Building Bazley's bound for ¹A′, ³A′ and ³A″ in BLiH⁷⁺ (isosceles triangle with apex angle 120°, R = 0.8 bohr)

Two electrons move in the continuum around fixed nuclei: Li and H are each a distance R from B, at an angle of 120°, where R = 0.8. In atomic units Ĥ = h₁ + h₂ + 1/r₁₂, with h = −∇²/2 − 3/r_Li − 5/r_B − 1/r_H. Energies omit the nuclear repulsion, 5/0.8 + 15/0.8 + 3/1.386 ≈ 27.165. The point group is Cs, with Li at (0.58, 0, 0), B at (−0.21, −0.11, 0) and H at (−0.70, 0.53, 0). In each of the sectors ¹A′ (totally symmetric), ³A′ and ³A″ (transforming like z), the levels are E₀ ≤ E₁ ≤ …, with each multiplet counted once. Which configurations carry the lower bound on E₀?

Bounds are rounded outwards (lower ones down, upper ones up). Gaps and percentages come from the printed numbers.

The states of h below −3.1 are counted by the eigenvalues above 1 of its Birman–Schwinger kernel. Expanding that in 1518 Sturmians, with a bound on the rest, shows that eigenvalue number 15 is at most 0.956, so there are only 14: 10×a′ + 4×a″. Gaussian orbitals |i⟩ approximate those, and 4×a′ + 2×a″ more, marked °, allow for correlation. Bounds on their residuals prove h ≥ Σ eᵢ|i⟩⟨i| − 3.1(1 − P), where P projects on all 20. These are the main ones used below, with their radius about the centre of charge, their mean inverse distance from each kind of centre (which shows where they sit) and their e:

orbital | √⟨r²⟩ | ⟨1/r_Li⟩ | ⟨1/r_B⟩ | ⟨1/r_H⟩ | e
1a′ | 0.406 | 1.34 | 4.92 | 1.23 | −17.600
2a′ | 0.705 | 3.24 | 1.60 | 0.81 | −10.742
3a′ | 0.871 | 1.04 | 1.53 | 1.64 | −7.526
1a″ | 0.864 | 1.15 | 1.49 | 0.95 | −7.115
4a′ | 1.1 | 0.88 | 1.48 | 1.08 | −6.416
5a′ | 1.1 | 1.31 | 1.19 | 0.91 | −5.050
6a′ | 1.3 | 1.06 | 0.94 | 0.99 | −4.672
2a″ | 1.3 | 0.99 | 0.94 | 0.79 | −4.413
7a′ | 1.5 | 1.05 | 0.85 | 0.60 | −4.395
3a″ | 1.4 | 0.76 | 0.84 | 0.77 | −3.983
4a″ | 1.9 | 0.65 | 0.77 | 0.60 | −3.582
10a′ | 2.2 | 0.52 | 0.75 | 0.62 | −3.274
11a′° | 1.0 | 2.43 | 2.34 | 0.92 | −2.181
6a″° | 1.2 | 1.07 | 2.13 | 0.92 | −0.867
14a′° | 1.2 | 0.97 | 4.18 | 1.10 | −0.123

Without repulsion a configuration has its bare energy, the sum of its e. A state with an electron outside P is only known to lie above −17.600 − 3.1 = −20.700, a ceiling on every bound from these orbitals. Bazley's projection restores part of the repulsion: by Cauchy–Schwarz, 1/r₁₂ is at least the operator that is (Q r₁₂ Q)⁻¹ on a set Q of configurations and 0 elsewhere, so that replacement lowers every level. A bound is set either by an eigenvalue of the matrix inside Q or by something left outside. Q starts from the lowest configuration. Each later step adds the lowest one outside if that holds the bound down, and otherwise the one that gains most at that step. The first few give a certificate: with their bare energies D on a diagonal and a rounded matrix M ≥ Q r₁₂ Q, completing squares in D + M⁻¹ − x leaves as many negative ones as there are eigenvalues below x. That is done with the exact M⁻¹ and shown rounded, without terms under 0.0005, and rounding M and x can leave it a little below the table's row for the same configurations. The conclusions use each table's last row, and not these short certificates.

¹A′ has 14·15/2 (a′⊗a′) + 6·7/2 (a″⊗a″) = 126 configurations. From above, 256 correlated Gaussians give −32.2983, which leaves 2.9017 to recover from bare (1a′)².

added to Q | its bare energy | bound set by | E₀ ≥ | recovered
(1a′)² | −17.600 − 17.600 = −35.200 | Q's matrix | −32.969 | 76.9%
1a′ 4a′ | −17.600 − 6.416 = −24.016 | Q's matrix | −32.916 | 78.7%
1a′ 14a′° | −17.600 − 0.123 = −17.723 | Q's matrix | −32.864 | 80.5%
1a′ 2a′ | −17.600 − 10.742 = −28.342 | Q's matrix | −32.811 | 82.3%
1a′ 10a′ | −17.600 − 3.274 = −20.874 | Q's matrix | −32.763 | 84.0%
1a′ 3a′ | −17.600 − 7.526 = −25.126 | Q's matrix | −32.747 | 84.5%
1a′ 7a′ | −17.600 − 4.395 = −21.995 | Q's matrix | −32.734 | 85.0%
all 126 |  | Q's matrix | −32.583 | 90.2%

For the first three, with x = −32.87:

rows of M | rows of M⁻¹, to four decimals | diagonal of D + M⁻¹ − x
0.449  −0.106  −0.077 | 2.3439  0.3028  0.2639 | 0.0139
−0.106  0.981  −0.184 | 0.3028  1.0994  0.2521 | 9.9534
−0.077  −0.184  0.895 | 0.2639  0.2521  1.1918 | 16.3388

The quadratic form is about 16.339(v₃ + 0.016v₁ + 0.015v₂)² + 9.949(v₂ + 0.030v₁)² + 0.0007v₁². Outside Q nothing is below 1a′ 2a′ at −28.342, so E₀ ≥ −32.87, against the table's −32.864.

³A′ has 14·13/2 (a′⊗a′) + 6·5/2 (a″⊗a″) = 106 configurations. From above, 256 correlated Gaussians give −27.0816, which leaves 1.2604 to recover from bare 1a′ 2a′.

added to Q | its bare energy | bound set by | E₀ ≥ | recovered
1a′ 2a′ | −17.600 − 10.742 = −28.342 | Q's matrix | −27.217 | 89.3%
1a′ 7a′ | −17.600 − 4.395 = −21.995 | Q's matrix | −27.204 | 90.3%
2a′ 4a′ | −10.742 − 6.416 = −17.158 | Q's matrix | −27.194 | 91.1%
2a′ 11a′° | −10.742 − 2.181 = −12.923 | Q's matrix | −27.186 | 91.7%
2a′ 5a′ | −10.742 − 5.050 = −15.792 | Q's matrix | −27.179 | 92.3%
1a′ 6a′ | −17.600 − 4.672 = −22.272 | Q's matrix | −27.173 | 92.7%
1a′ 11a′° | −17.600 − 2.181 = −19.781 | Q's matrix | −27.168 | 93.1%
all 106 |  | Q's matrix | −27.131 | 96.1%

For the first three, with x = −27.196:

rows of M | rows of M⁻¹, to four decimals | diagonal of D + M⁻¹ − x
0.890  −0.134  −0.112 | 1.1497  0.0972  0.0910 | 0.0037
−0.134  1.540  0.048 | 0.0972  0.6583  −0.0152 | 5.8593
−0.112  0.048  1.363 | 0.0910  −0.0152  0.7417 | 10.7797

The quadratic form is about 10.780(v₃ + 0.008v₁ − 0.001v₂)² + 5.859(v₂ + 0.017v₁)² + 0.0013v₁². Outside Q nothing is below 1a′ 3a′ at −25.126, so E₀ ≥ −27.196, against the table's −27.194.

³A″ has 14·6 (a′⊗a″) = 84 configurations. From above, 256 correlated Gaussians give −23.4512, which leaves 1.2638 to recover from bare 1a′ 1a″.

added to Q | its bare energy | bound set by | E₀ ≥ | recovered
1a′ 1a″ | −17.600 − 7.115 = −24.715 | Q's matrix | −23.612 | 87.3%
1a′ 4a″ | −17.600 − 3.582 = −21.182 | Q's matrix | −23.583 | 89.6%
1a′ 6a″° | −17.600 − 0.867 = −18.467 | Q's matrix | −23.549 | 92.3%
1a″ 4a′ | −7.115 − 6.416 = −13.531 | Q's matrix | −23.540 | 93.0%
1a′ 2a″ | −17.600 − 4.413 = −22.013 | Q's matrix | −23.536 | 93.3%
1a′ 3a″ | −17.600 − 3.983 = −21.583 | Q's matrix | −23.533 | 93.5%
2a′ 2a″ | −10.742 − 4.413 = −15.155 | Q's matrix | −23.530 | 93.8%
all 84 |  | Q's matrix | −23.489 | 97.0%

For the first three, with x = −23.552:

rows of M | rows of M⁻¹, to four decimals | diagonal of D + M⁻¹ − x
0.908  −0.227  −0.124 | 1.1866  0.2127  0.2348 | 0.0236
−0.227  1.765  −0.452 | 0.2127  0.6760  0.3204 | 3.0460
−0.124  −0.452  1.036 | 0.2348  0.3204  1.1331 | 6.2181

The quadratic form is about 6.218(v₃ + 0.038v₁ + 0.052v₂)² + 3.029(v₂ + 0.066v₁)² + 0.0014v₁². Outside Q nothing is below 1a′ 2a″ at −22.013, so E₀ ≥ −23.552, against the table's −23.549.

Taking out of the full Q every configuration with an orbital of one symmetry lowers the bounds by:

orbitals | ¹A′ | ³A′ | ³A″
a′ | 2.617 (to bare (1a′)²) | 1.211 (to bare 1a′ 2a′) | 1.226 (to bare 1a′ 1a″)
a″ | 0.032 | 0.004 | 1.226 (to bare 1a′ 1a″)

The full bounds took 16 s. In the vector that attains each (uncertified), the slack comes from the projected repulsion and from replacing h by e. Those two parts reach from the unrounded bound up to that vector's own true energy, and so need not add up to the gap to the Gaussians' upper bound. That gap is also given relative to the ionization energy (the ion's ground energy, from a separate trial function, less this level's upper bound: −17.596 + 32.298 = 14.702 for ¹A′, −17.596 + 27.081 = 9.485 for ³A′, −17.596 + 23.451 = 5.855 for ³A″).

sector | leading weights | true − projected repulsion | ⟨h₁ + h₂⟩ − bare | gap
¹A′ | (1a′)² 0.991, 1a′ 2a′ 0.0043, 1a′ 4a′ 0.0015 | 2.8305 − 2.5342 = 0.2963 | 0.0149 | 0.2847 (1.9%)
³A′ | 1a′ 2a′ 0.998, 1a′ 7a′ 0.00035, 1a′ 5a′ 0.00034 | 1.2437 − 1.1986 = 0.0451 | 0.0087 | 0.0494 (0.52%)
³A″ | 1a′ 1a″ 0.990, 1a′ 4a″ 0.0051, 1a′ 6a″° 0.0015 | 1.2203 − 1.1878 = 0.0325 | 0.0117 | 0.0378 (0.65%)